Combining N-representability conditions on a budget: one B–H σ bond and one B≡N bond of iminoborane with its B–H3 bond stretched to 1.35 Å

Iminoborane (BH₂N, SMILES B=N), with its B–H3 bond stretched from 1.14 to 1.35 Å. It lies along z. Bond lengths in Å: B–N 1.24. We keep 8 electrons in 8 localized RHF/6-31G orbitals, and freeze the other 6. Filled in the mean field: 1 = σ(B–N), 2 = σ(B–H3), 3 = πx(B–N), 4 = πy(B–N). Empty: 5 = σ*(B–H3), 6 = πx*(B–N), 7 = πy*(B–N), 8 = σ*(B–N).

H = Σ h_pq E_pq + ½ Σ (pq|rs)(E_pq E_rs − δ_qr E_ps), where E_pq = a_p†a_q + b_p†b_q, and a and b annihilate up and down electrons. Our bounds are for this finite model, defined by these rounded integrals, with h_pq = h_qp, (pq|rs) = (qp|rs) = (rs|pq) and all others zero. Repulsion integrals under 15 were replaced by their mean field. All energies are in millihartree.
h11 = −4543, h22 = −2848, h33 = −3526, h44 = −3526, h55 = −2254, h66 = −2991, h77 = −2991, h88 = −2883, h12 = 56, h15 = 34, h18 = 405, h25 = −347, h28 = −114, h36 = 317, h47 = 317, h58 = −214
(11|11) = 782, (11|22) = 306, (11|33) = 574, (11|44) = 574, (11|55) = 323, (11|66) = 491, (11|77) = 491, (11|88) = 665, (22|22) = 576, (22|33) = 272, (22|44) = 272, (22|55) = 578, (22|66) = 368, (22|77) = 368, (22|88) = 337, (33|33) = 538, (33|44) = 491, (33|55) = 280, (33|66) = 446, (33|77) = 416, (33|88) = 513, (44|44) = 538, (44|55) = 280, (44|66) = 416, (44|77) = 446, (44|88) = 513, (55|55) = 621, (55|66) = 374, (55|77) = 374, (55|88) = 352, (66|66) = 464, (66|77) = 426, (66|88) = 478, (77|77) = 464, (77|88) = 478, (88|88) = 612
(13|13) = 85, (14|14) = 85, (16|16) = 26, (17|17) = 26, (18|18) = 134, (25|25) = 149, (26|26) = 35, (27|27) = 35, (28|28) = 15, (34|34) = 24, (36|36) = 117, (38|38) = 31, (47|47) = 117, (48|48) = 31, (56|56) = 27, (57|57) = 27, (67|67) = 19, (68|68) = 44, (78|78) = 44
(11|12) = −28, (11|15) = −34, (11|18) = −121, (11|25) = 75, (11|28) = 36, (11|36) = −81, (11|47) = −81, (11|58) = −19, (22|18) = 39, (22|25) = −29, (22|28) = −44, (22|36) = 71, (22|47) = 71, (22|58) = −17, (33|12) = −16, (33|18) = −90, (33|25) = 56, (33|28) = 26, (33|36) = −103, (33|47) = −89, (44|12) = −16, (44|18) = −90, (44|25) = 56, (44|28) = 26, (44|36) = −89, (44|47) = −103, (55|18) = 42, (55|25) = −54, (55|28) = −39, (55|36) = 71, (55|47) = 71, (55|58) = −19, (66|18) = −18, (66|25) = 78, (77|18) = −18, (77|25) = 78, (88|12) = −18, (88|15) = −21, (88|18) = −84, (88|25) = 80, (88|28) = 25, (88|36) = −47, (88|47) = −47, (88|58) = −19
(12|18) = 17, (13|26) = 20, (13|68) = 52, (14|27) = 20, (14|78) = 52, (16|38) = 26, (17|48) = 26, (18|25) = 15, (18|36) = 93, (18|47) = 93, (23|26) = 16, (24|27) = 16, (25|36) = 20, (25|47) = 20, (26|56) = 29, (26|68) = 20, (27|57) = 29, (27|78) = 20, (34|67) = 15, (36|47) = 94, (56|68) = 16, (57|78) = 16

What is the best lower bound on the energy E of the lowest singlet that we can find, if the conditions that we add to P, Q and G may cost 3000 in all? The variational 2-RDM (two-electron reduced density matrix) lower bound, or bootstrap, is a semidefinite program. Its unknowns are the one- and two-body moments (expectation values), and it minimizes ⟨H⟩ under conditions that the true state meets. The moments that it finds, the minimizer, need not be those of any state. They can be taken real, and averaged over spin rotations and the changes of orbitals' signs that leave H unchanged. We start with the sum rules ⟨N⟩ = 8, ⟨E_pq N⟩ = 8⟨E_pq⟩ and ⟨S²⟩ = 0, and with ⟨O†O⟩ ≥ 0 for every O that removes two electrons (the P condition), adds two (Q) or moves one (G).

For orbital 1, say, α1 = a1†a1, β1 = b1†b1, α1′ = 1 − α1, n1 = E11, m1 = 2 − n1, S1 is its spin, and z1, s1 and d1 project on zero, single and double occupation. A configuration lists the number of electrons in each orbital. The upper bound comes from a trial state, here the lowest singlet eigenvector, at −16987.166. Its main configurations, with their weights rounded down, are 22220000 92.3%, 22110110 2.1%, 22020200 1.1%, 22200020 1.1%, 20222000 1.1%, 12120101 0.39%. Numbers are computed in floating point unless they are called proved. Proved bounds are rounded outwards. Unproved energies and gains can be off by 1 in their last digit, as we round them so that they add up. Working uses the printed numbers, an expectation value given without working uses the unrounded moments, and a 0 may be a small number rounded.

P, Q and G give −16998.979, which leaves a gap of 11.813. We show a few of the moments, rounded, in units of 10⁻⁴. We mostly pick ones that differ a lot from the trial state's, or that a test below depends on.
moment | meaning | trial state | minimizer
d6 | πx*(B–N) doubly occupied | 139 | 211
z2 | σ(B–H3) empty | 141 | 176
m2m3 | holes in σ(B–H3) times holes in πx(B–N) | 22 | 410
m2m4 | holes in σ(B–H3) times holes in πy(B–N) | 22 | 410
S6·S7 | spin correlation of πx*(B–N) and πy*(B–N) | −6 | 77
E62E56 | electrons from σ(B–H3) to πx*(B–N) and from πx*(B–N) to σ*(B–H3) | −10 | −135
E73E64 | electrons from πx(B–N) to πy*(B–N) and from πy(B–N) to πx*(B–N) | 1365 | 2231
Against the trial state, the minimizer changes the terms of H that move no electrons by +20.42. Among the others, it saves most on moving two electrons from πx(B–N) and πy(B–N) to πx*(B–N) and πy*(B–N) (−4.23), then a pair from πx(B–N) to πx*(B–N) (−3.79), then a pair from πy(B–N) to πy*(B–N) (−3.79).
With K = n5 + n6 + n7 + n8 electrons excited, ⟨K(K − 1)⟩/⟨K⟩ would be 1 for double excitations alone. It is 1.12 in the trial state and 2.34 in the minimizer, whose excitations come in larger bunches.

Erdahl's T1 condition is ⟨O†O + OO†⟩ ≥ 0 for any sum O of products of three annihilators. The three-body terms cancel. T2 is like T1, but for products of a creator followed by two annihilators. The negative eigenvalues of the whole T1 matrix, over spin orbitals, add up to −3153 in those units, with most weight on products of the orbitals 256 (3%), 257 (3%), 348 (3%) and 367 (3%). Those of T2 add up to −16704, led by 6†36 (2%), 7†47 (2%), 2†25 (1%) and 2†26 (1%).

To find the numbered tests, we scan thousands of simple inequalities at the minimizer, and pick a few that it breaks, favouring short ones with a large estimated gain.

(1) W = S3·S6 − S6·S7 vanishes unless πx*(B–N) has an unpaired electron. If only orbital 3 has one too, W ≥ −¾, and if only 7 has, W ≥ −¼. If both have, W is 0 in the quartet and ±½√3 in the doublets. So, rounding down, W ≥ −⅞ s6.
⟨⅞ s6 + S3·S6 − S6·S7⟩ = ⅞(288) + (−214) − 77 = −39, which is impossible. The trial state gives 53.

(2) This tests the amplitude for moving an electron from σ(B–H3) to σ*(B–H3) with the T2 operators u = b2†a2a5, v = b6†a2a6 and w = b7†a2a7, writing (u,v) for ⟨u†v + vu†⟩.
(u,u) = ⟨α2β2′α5 + α2′β2α5′⟩ = ⟨α2′ − α2′β2′ − α2′α5 + β2′α5⟩ = 177 − 176 − 160 + 159 = 0
(v,v) = ⟨α2α6β6′ + α2′α6′β6⟩ = ⟨α6 − α2′α6 + α2′β6 − α6β6⟩ = 355 − 103 + 104 − 211 = 145
(w,w) = ⟨α2α7β7′ + α2′α7′β7⟩ = ⟨α7 − α2′α7 + α2′β7 − α7β7⟩ = 355 − 103 + 104 − 211 = 145
(u,v) = ⟨−a5†b6†b2a6⟩ = 40
(u,w) = ⟨−a5†b7†b2a7⟩ = 40
(v,w) = ⟨−a6†b7†b6a7⟩ = 52
For O = 7u − v − w, (O,O) = 49(0) + 145 + 145 − 14(40) − 14(40) + 2(52) = −726, which is impossible. The trial state gives 229.

(3) This tests the amplitude for moving two electrons from πy(B–N) and πx*(B–N) to πx(B–N) and πy*(B–N) with the T2 operators u = b6†a4a6, v = b6†a3a7 and w = b8†a4a8.
(u,u) = ⟨α4α6β6′ + α4′α6′β6⟩ = ⟨α6 − α4′α6 + α4′β6 − α6β6⟩ = 355 − 133 + 81 − 211 = 92
(v,v) = ⟨α3β6′α7 + α3′β6α7′⟩ = ⟨α7 + α3′β6 − α3′α7 − β6α7⟩ = 355 + 207 − 133 − 81 = 348
(w,w) = ⟨α4α8β8′ + α4′α8′β8⟩ = ⟨α8 − α4′α8 + α4′β8 − α8β8⟩ = 92 − 42 + 53 − 55 = 48
(u,v) = ⟨a3†a7†a6a4⟩ = −213
(u,w) = ⟨−a6†b8†b6a8⟩ = −19
(v,w) = 0
For O = 3u + 2v + w, (O,O) = 9(92) + 4(348) + 48 + 12(−213) + 6(−19) + 4(0) = −402, which is impossible. The trial state gives 89.

Braces limit O to some orbitals. Three sets in braces give the orbitals for each of O's three factors. Doublet or quartet limits O to that spin. We can ask that a few orbitals have a positive reduced density matrix, with only the electron numbers and spins that the other orbitals can complete. Its higher moments are new unknowns, shared with any other condition on those orbitals.
A condition's cost is its number of Lagrange multipliers: one for an equation or inequality, and r(r + 1)/2 for each spin block with r rows, which makes 6304 for P, Q and G. Its least eigenvalue is that of its matrix at the current minimizer, in the moments' units, with a row for each distinct product of operators. Its gain is the rise in the bound when we add it and solve again. A density matrix has a row for each allowed state. Higher moments are chosen to make the least eigenvalue as large as possible, even where kept conditions share them.
These are the candidates, each tried on its own. Some come from the tests. The others are of types drawn at random, with any orbitals picked from many choices for a large estimated gain, at this minimizer or at the one with another candidate added.
condition | cost | least eigenvalue | gain
(a) (2) with any coefficients | 6 | −15 | 0.383
(b) density matrix of {3,6,7} | 105 | −3.7 | 0.177
(c) T2 on {4,6,7}†{3,6}{3,4,6,7} | 786 | −73 | 0.870
(d) doublet T1 on {2,3,5}{5,6,7}{2,3,4,5} | 861 | −48 | 1.182
(e) T1 on {2,4,5,7,8} | 875 | −48 | 0.904
(f) density matrix of {1,4,7,8} | 945 | −0.81 | 1.514
(g) T2 on {3,4,6,7}†{3,4,7}{3,6,7} | 1896 | −95 | 1.061
(h) T1 on {1,2,8}{1,3,5,8}{2,3,5,6,8} | 1901 | −32 | 1.572

Do the gains add? We try some pairs.
conditions | cost | sum of their gains | gain together
(a) and (b) | 111 | 0.560 | 0.548
(a) and (c) | 792 | 1.253 | 1.298
(a) and (f) | 951 | 1.897 | 2.011
(b) and (c) | 891 | 1.047 | 0.870
(c) and (d) | 1647 | 2.052 | 1.384
(c) and (f) | 1731 | 2.384 | 2.011
(c) and (h) | 2687 | 2.442 | 2.377
(d) and (e) | 1736 | 2.086 | 1.835
(d) and (f) | 1806 | 2.696 | 2.603
(d) and (g) | 2757 | 2.243 | 1.578
(d) and (h) | 2762 | 2.754 | 2.676
(e) and (h) | 2776 | 2.476 | 2.447
Of these pairs, (c) and (d) overlap most, by 0.668. (a) and (f) help each other most, by 0.114.

These are all the combinations that fit the budget and leave no room for another candidate.
conditions | cost | sum of their gains | gain together
(a), (b), (c), (d) and (e) | 2633 | 3.516 | 2.224
(a), (b), (c), (d) and (f) | 2703 | 4.126 | 2.910
(a), (b), (c), (e) and (f) | 2717 | 3.848 | 3.062
(a), (b), (c) and (g) | 2793 | 2.491 | 1.499
(a), (b), (c) and (h) | 2798 | 3.002 | 2.732
(a), (b), (d), (e) and (f) | 2792 | 4.160 | 3.275
(a), (b), (d) and (g) | 2868 | 2.803 | 1.856
(a), (b), (d) and (h) | 2873 | 3.314 | 2.833
(a), (b), (e) and (g) | 2882 | 2.525 | 2.027
(a), (b), (e) and (h) | 2887 | 3.036 | 2.740
(a), (b), (f) and (g) | 2952 | 3.135 | 2.561
(a), (b), (f) and (h) | 2957 | 3.646 | 3.528
We keep (a), (b), (f) and (h). Adding up the separate gains would have chosen (a), (b), (d), (e) and (f), and lost 0.253.

The gap is now 8.285. What is still wrong with the minimizer? The unit is now 10⁻⁵.
moment | meaning | trial state | minimizer
z2 | σ(B–H3) empty | 1413 | 1681
m2m3 | holes in σ(B–H3) times holes in πx(B–N) | 222 | 4020
m2n7 | holes in σ(B–H3) times electrons in πy*(B–N) | 416 | 4657
S2·S7 | spin correlation of σ(B–H3) and πy*(B–N) | −1 | 231
E73E64 | electrons from πx(B–N) to πy*(B–N) and from πy(B–N) to πx*(B–N) | 13652 | 18897
Against the trial state, the minimizer changes the terms of H that move no electrons by +16.59. Among the others, it saves most on moving two electrons from πx(B–N) and πy(B–N) to πx*(B–N) and πy*(B–N) (−4.16), then a pair from πy(B–N) to πy*(B–N) (−3.05), then a pair from πx(B–N) to πx*(B–N) (−2.56).
⟨K(K − 1)⟩/⟨K⟩ is 2.12, against 1.12 in the trial state.

The negative eigenvalues of T1 add up to −17788, led by 247 (5%), 356 (5%), 257 (5%) and 277 (5%). Those of T2 add up to −100250, led by 4†27 (3%), 3†27 (2%), 7†47 (2%) and 2†27 (2%).

(4) The spin of πy*(B–N) can couple to σ(B–H3) only while that holds one electron, and S2·S7 is −¾ in a singlet and ¼ in a triplet. So S2·S7 ≤ ¼ s2.
⟨¼ s2 − S2·S7⟩ = ¼(189) − 231 ≈ −184, which is impossible. The trial state gives 22.2.

(5) X = α2′ + α4′ − β2′ takes integer values, so X(X − 1) ≥ 0.
⟨½X(X − 1)⟩ = ⟨β2′ − α2′β2′ + α2′α4′ − β2′α4′⟩ = 1775 − 1681 + 847 − 1045 = −104, which is impossible. The trial state gives 41.

T2′ extends T2 by letting each of its two squares add its own single annihilators, on any of the same orbitals, to O.
Leaving out each addition in turn would lose 0.301, 0.020, 1.438 and 1.432. For comparison, P, Q and G would leave 5.072 with all of T1 at a cost of 15792, or 0.642 with all of T2′ at a cost of 164856.

For the conditions that we kept, the Lagrange multipliers write H as a constant plus terms with nonnegative expectation values (a sum-of-squares certificate, too long to print). Rounding them and the trial state, checking in exact arithmetic and rounding the result outwards proves −16995.452 ≤ E ≤ −16987.166.
Evaluating the certificate in the trial state shows where the remaining gap is, rounded so as to add up: 0.614 in P, 0.871 in Q, 4.402 in G, 0.191 in (2) with any coefficients, 0.069 in the density matrix of {3,6,7}, 0.739 in the density matrix of {1,4,7,8} and 1.399 in T1 on {1,2,8}{1,3,5,8}{2,3,5,6,8}.